Sobolev-type inequalities for a sextic potential on the line

(a) A particle on the line has H = −d²/dx² + V with V = x⁶/2 (ħ²/2m = 1). E₀ is its lowest energy. Bound E₀ from below by integrals over the classically allowed region.
(b) E₀ is its lowest energy among odd states. The rest is as in (a).

Bounds are rounded outwards (lower ones down, upper ones up), and integrals are rounded up. Gaps and percentages come from the rounded numbers as printed.

(a) The ground state has no node, so work among even states. By symmetry all formulas are written for x > 0.

On the line, a well −v binds with energy at most κ², where κ^(2p − 1) = Cₚ∫vᵖ, C₁ = 1/2, C₂ = 3/16 and C₃ = 5/36 (Keller's sharp form of Sobolev's inequality). V increases, so with μ = V(R) it is at least μ − v, where v = μ − V on |x| < R and 0 elsewhere.

With x = Rs, μ − V = a(1 − s⁶), where a = R⁶/2. With Iₚ = ∫vᵖ over (0, R), E₀ ≥ μ − (2CₚIₚ)^(2/(2p − 1)).

I₁ = R(6a/7) = 3R⁷/7. At R = 1 that is at most 0.4286, so E₀ ≥ 1/2 − (0.4286)² > 0.316.

I₂ = R(72a²/91) = 18R¹³/91. At R = 1.3 that is at most 5.991, so E₀ ≥ (1/2)·1.3⁶ − ((3/8)·5.991)^(2/3) > 0.698.

I₃ = R(1296a³/1729) = 162R¹⁹/1729. At R = 1.4 that is at most 56, so E₀ ≥ (1/2)·1.4⁶ − ((5/18)·56)^(2/5) > 0.767.

Upper bound. The mean energy of any trial state is at least E₀. The state ψ = e^(−ax²/2) has ⟨xⁿ⁺²⟩/⟨xⁿ⟩ = (n + 1)/(2a), and kinetic energy a/2. So ⟨H⟩ = a/2 + 15/(16a³), which has a minimum near a = 1.54, and a = 3/2 gives E₀ ≤ 3/4 + 5/18 = 37/36 < 1.028.

A more flexible state does better. Take ψ = (1 + x²)φ with φ = e^(−5x²/4), so that ψ′/φ = −5x³/2 − x/2. Averaging over the normalized φ², ⟨xⁿ⁺²⟩/⟨xⁿ⟩ = (n + 1)/5, so ⟨x²⟩ = 1/5, ⟨x⁴⟩ = 3/25, ⟨x⁶⟩ = 3/25, ⟨x⁸⟩ = 21/125 and ⟨x¹⁰⟩ = 189/625. Then
  norm = ⟨x⁴ + 2x² + 1⟩ = 3/25 + 2/5 + 1 = 38/25
  kinetic = ⟨25x⁶/4 + 5x⁴/2 + x²/4⟩ = 3/4 + 3/10 + 1/20 = 11/10
  potential = ⟨x¹⁰/2 + x⁸ + x⁶/2⟩ = 189/1250 + 21/125 + 3/50 = 237/625
and E₀ ≤ (11/10 + 237/625)/(38/25) = 1849/1900 < 0.974.

So 0.767 ≤ E₀ ≤ 0.974, a gap of 22% of the zero-point energy. Numerically (uncertified) E₀ ≈ 0.9627. On the same scale the lower bounds 0.316, 0.698 and 0.767 miss it by 67%, 27% and 20%, and the upper bounds 1.028 and 0.974 by 6.8% and 1.2%.

(b) Writing ψ = xf(|x|) makes f a radial function in 3 dimensions, with ∇²f = f″ + 2f′/x and weight x². Below, x stands for |x|.

In the variable ln x, H ≥ μ says that the well x²(μ − V) binds with κ ≤ 1/2. V increases, so for μ = V(R) it is enough that Cₚ∫x^(2p − 1)(μ − V)ᵖ dx over (0, R) is at most (1/2)^(2p − 1).

With x = Rs, μ − V = a(1 − s⁶), where a = R⁶/2. Let Iₚ = ∫x^(2p − 1)(μ − V)ᵖ over (0, R).

I₁ = R²(3a/8) = 3R⁸/16. At R = 1.23 that is at most 0.9823, within the allowed 1, so E₀ ≥ (1/2)·1.23⁶ > 1.731.

I₂ = R⁴(9a²/80) = 9R¹⁶/320. At R = 1.2 that is at most 0.52, within the allowed 2/3, so E₀ ≥ (1/2)·1.2⁶ = 23328/15625 > 1.492.

I₃ = R⁶(a³/24) = R²⁴/192. At R = 1.15 that is at most 0.1491, within the allowed 9/40, so E₀ ≥ (1/2)·1.15⁶ > 1.156.

Upper bound. The state f = e^(−ax²/2) has ⟨xⁿ⁺²⟩/⟨xⁿ⟩ = (n + 3)/(2a), and kinetic energy 3a/2. So ⟨H⟩ = 3a/2 + 105/(16a³), which has a minimum near a = 1.90, and a = 2 gives E₀ ≤ 3 + 105/128 = 489/128 < 3.821.

A more flexible state does better. Take f = (1 + 3x²/2)φ with φ = e^(−3x²/2), so that f′/φ = −9x³/2. Averaging over the normalized φ², ⟨xⁿ⁺²⟩/⟨xⁿ⟩ = (n + 3)/6, so ⟨x²⟩ = 1/2, ⟨x⁴⟩ = 5/12, ⟨x⁶⟩ = 35/72, ⟨x⁸⟩ = 35/48 and ⟨x¹⁰⟩ = 385/288. Then
  norm = ⟨9x⁴/4 + 3x² + 1⟩ = 15/16 + 3/2 + 1 = 55/16
  kinetic = ⟨81x⁶/4⟩ = 315/32
  potential = ⟨9x¹⁰/8 + 3x⁸/2 + x⁶/2⟩ = 385/256 + 35/32 + 35/144 = 6545/2304
and E₀ ≤ (315/32 + 6545/2304)/(55/16) = 5845/1584 < 3.691.

So 1.731 ≤ E₀ ≤ 3.691, a gap of 54% of the height above the bottom of the well. Numerically (uncertified) E₀ ≈ 3.6483. On the same scale the lower bounds 1.731, 1.492 and 1.156 miss it by 53%, 59% and 68%, and the upper bounds 3.821 and 3.691 by 4.7% and 1.2%.